Two proposed lower bounds for Cs²⁹⁺

In atomic units and in the continuum, 26 electrons around a fixed charge 55 have H = Σ (pᵢ²/2 − 55/rᵢ) + Σ 1/rᵢⱼ, with 325 pairs. E is the lowest energy.
Test these claims.
(a) The shells hold 2, 8, 16. Each electron is screened by those in lower shells and by half of the others in its own, so E ≥ −2·54.5²/2 − 8·49.5²/8 − 16·37.5²/18.
(b) Bazley's projection gives a pair a repulsion of at least 176/7, from ⟨r₁₂⟩ = 7/176. With 325 pairs added to the bare shells, E ≥ −(3025/2)·(2 + 8/4 + 16/9) + 325·176/7.

Final and intermediate bounds are rounded outwards (lower ones down, upper ones up) unless marked otherwise. The gap comes from the printed bounds.

1. A trial state. For this bound, take the filling 1s² 2p⁶ 2s² 3d¹⁰ 3s² 3p⁴, which needn't be the atom's own. Average over determinants and drop exchange. By Newton's theorem each pair repels by at most ⟨1/r⟩ of its later member, so each subshell sees a point charge Z* and can be hydrogenic. Within a nodeless one there is a further factor 1 − C(4n, 2n)/16ⁿ, at most 5/8 for 1s, 0.73 for 2p and 0.78 for 3d. Some combination of hydrogenic 2p and 3p is orthogonal to the 2p already chosen, and serves as 3p with energy at most −Z*²/18; likewise for 2s and 3s.
1s²: Z* = 55 − 5/16 = 54.6875, energy −2·54.6875²/2 ≤ −2990
2p⁶: Z* = 55 − 2 − 2.5·0.73 = 51.175, energy −6·51.175²/8 ≤ −1964
2s²: Z* = 55 − 8 − 0.5 = 46.5, energy −2·46.5²/8 ≤ −540
3d¹⁰: Z* = 55 − 10 − 4.5·0.78 = 41.49, energy −10·41.49²/18 ≤ −956
3s²: Z* = 55 − 20 − 0.5 = 34.5, energy −2·34.5²/18 ≤ −132
3p⁴: Z* = 55 − 22 − 1.5 = 31.5, energy −4·31.5²/18 ≤ −220
The sum gives E ≤ −6802.

2. A bound that holds. Without repulsion the levels −3025/(2n²) fill as 2, 8, 16, so E ≥ −(3025/2)·(2 + 8/4 + 16/9) = −78650/9 ≥ −8739.

3. The claims.
(a) comes to −6671 (rounded down), and is false: the trial state lies at least 131 below it. Newton's theorem makes that the most screening, not the least, so the number is an upper bound.
(b) comes to −568 (rounded down), and is false: the trial state lies at least 6234 below it. The projection only counts pairs with both electrons in 1s, and at most one of the 325 is there.

Result: −8739 ≤ E ≤ −6802. The gap is 28.5% of the trial state's total binding, 6802.